Weighted Anderson clusters for the spin-(½, 1, ½, 1) Heisenberg orthogonal-dimer chain

Each cell n ∈ ℤ has spins aₙ, bₙ, cₙ and dₙ of lengths ½, 1, ½ and 1 (ħ = 1), and

H = Σₙ [aₙ·bₙ + aₙ·cₙ + bₙ·dₙ + cₙ·dₙ + bₙ·cₙ + dₙ·aₙ₊₁].

Bound the ground-state energy per cell, e, by sharing each coupling among its copies in a finite cluster, equally and then optimally.

Gaps come from the printed, rounded bounds.

If the translates of K add up to H, then e is at least K's lowest level. All bounds are verified and rounded outwards. On the consecutive sites d₁, a₂, b₂, c₂, d₂ (written d₁…d₂), equal shares give

K = a₂·b₂ + a₂·c₂ + b₂·d₂ + c₂·d₂ + b₂·c₂ + d₁·a₂.

The sectors of K begin at −3.164 for total spin 0 (4 multiplets), −3.6311 for 1 (9), −2.371 for 2 (8), −0.123 for 3 (4) and 3.25 for 4 (1). So e ≥ −3.632.

On d₁…a₃, equal shares give

K = a₂·b₂ + a₂·c₂ + b₂·d₂ + c₂·d₂ + b₂·c₂ + (1/2) (d₁·a₂ + d₂·a₃).

The sectors of K begin at −3.347 for total spin ½ (13 multiplets), −3.5204 for 3/2 (17), −2.193 for 5/2 (12), 0.043 for 7/2 (5) and 3.25 for 9/2 (1). So e ≥ −3.521.

The lowest multiplet has ⟨d₁·a₂⟩ = −0.47 and ⟨d₂·a₃⟩ = −0.55. To first order, moving part of a positive coupling to a copy with a higher mean raises the level. Optimizing and rounding gives

K = a₂·b₂ + a₂·c₂ + b₂·d₂ + c₂·d₂ + b₂·c₂ + 0.55 d₁·a₂ + 0.45 d₂·a₃.

The sectors of K begin at −3.345 for total spin ½, −3.518 for 3/2, −2.196 for 5/2, 0.039 for 7/2 and 3.25 for 9/2. So e ≥ −3.518.

Matrix-product states of bond dimension χ give e ≤ −3.138 (χ = 2), −3.361 (χ = 4), −3.460 (χ = 8) and −3.461 (χ = 16 to 48). For 11 of the 22 clusters tried, picked by their results, the table has the lower bound with equal shares, that level's total spin, and the bound with optimized shares. A gap is the distance to −3.461 as a fraction of |e| ≈ 3.461.

cluster | spins | states | equal shares | total spin | gap | optimized | gap | time
d₁…d₂ | 5 | 108 | −3.632 | 1 | 4.9% | −3.632 | 4.9% | 0.02 s
a₁…b₂ | 6 | 216 | −3.721 | ½ | 7.5% | −3.679 | 6.3% | 0.04 s
b₁…c₂ | 6 | 216 | −3.769 | ½ | 8.9% | −3.587 | 3.6% | 0.02 s
c₁…d₂ | 6 | 216 | −3.918 | ½ | 13% | −3.632 | 4.9% | 0.03 s
d₁…a₃ | 6 | 216 | −3.521 | 3/2 | 1.7% | −3.518 | 1.6% | 0.04 s
a₁…c₂ | 7 | 432 | −4.091 | 0 | 18% | −3.518 | 1.6% | 0.07 s
a₁…d₂ | 8 | 1296 | −3.648 | 0 | 5.4% | −3.518 | 1.6% | 0.2 s
d₁…d₃ | 9 | 3888 | −3.550 | 1 | 2.6% | −3.486 | 0.72% | 0.4 s
d₁…a₄ | 10 | 7776 | −3.518 | ½ | 1.6% | −3.484 | 0.66% | 0.8 s
b₁…c₃ | 10 | 7776 | −3.741 | ½ | 8.1% | −3.479 | 0.52% | 0.7 s
a₁…c₃ | 11 | 15552 | −3.868 | 0 | 12% | −3.475 | 0.40% | 2 s

So −3.475 ≤ e ≤ −3.461. The lower bound comes from the row a₁…c₃, whose shares are listed below. The cluster a₁…b₂, which cuts d₀·a₁ on the left and a₂·c₂, b₂·d₂, b₂·c₂ on the right, leaves an optimized gap of 0.218, which is 3.8 times the 0.057 of d₁…a₃, which cuts b₁·d₁, c₁·d₁ on the left and a₃·b₃, a₃·c₃ on the right.

On a₁…c₃, the rounded shares below, listed from left to right, prove e ≥ −3.475. At the optimum, some state of the lowest level gives all copies of a term one mean. The means are uncertified.

term | copies' means at equal shares | new shares | common mean at the optimum | trial state
aₙ·bₙ | −0.83, −0.71, −0.77 | 0.03, 0.66, 0.31 | −0.753 | −0.757
aₙ·cₙ | −0.41, −0.36, 0.19 | 0.03, 0.66, 0.31 | −0.376 | −0.378
bₙ·dₙ | −1.58, −1.55 | 0.33, 0.67 | −1.593 | −1.599
cₙ·dₙ | −0.79, −0.78 | 0.33, 0.67 | −0.797 | −0.799
bₙ·cₙ | 0.50, 0.50, −1.00 | 0.28, 0.65, 0.07 | 0.500 | 0.500
dₙ·aₙ₊₁ | −0.51, −0.60 | 0.52, 0.48 | −0.456 | −0.428

Periodic rings have the uncertified energies per cell −3.5176 for 2 cells (below [−3.475, −3.461]) and −3.4447 for 3 (above).

With coupling J on dₙ·aₙ₊₁, the cluster d₁…a₃ has these rounded best shares. The upper bounds use χ ≤ 16.

J | equal-share bound | shares of dₙ·aₙ₊₁ | e ≥ | e ≤
0.25 | −3.2672 | 0.14, 0.11 | −3.2670 | −3.2623
0.5 | −3.320 | 0.28, 0.22 | −3.319 | −3.300
1.5 | −3.814 | 0.85, 0.65 | −3.810 | −3.721
2 | −4.165 | 1.125, 0.875 | −4.160 | −4.057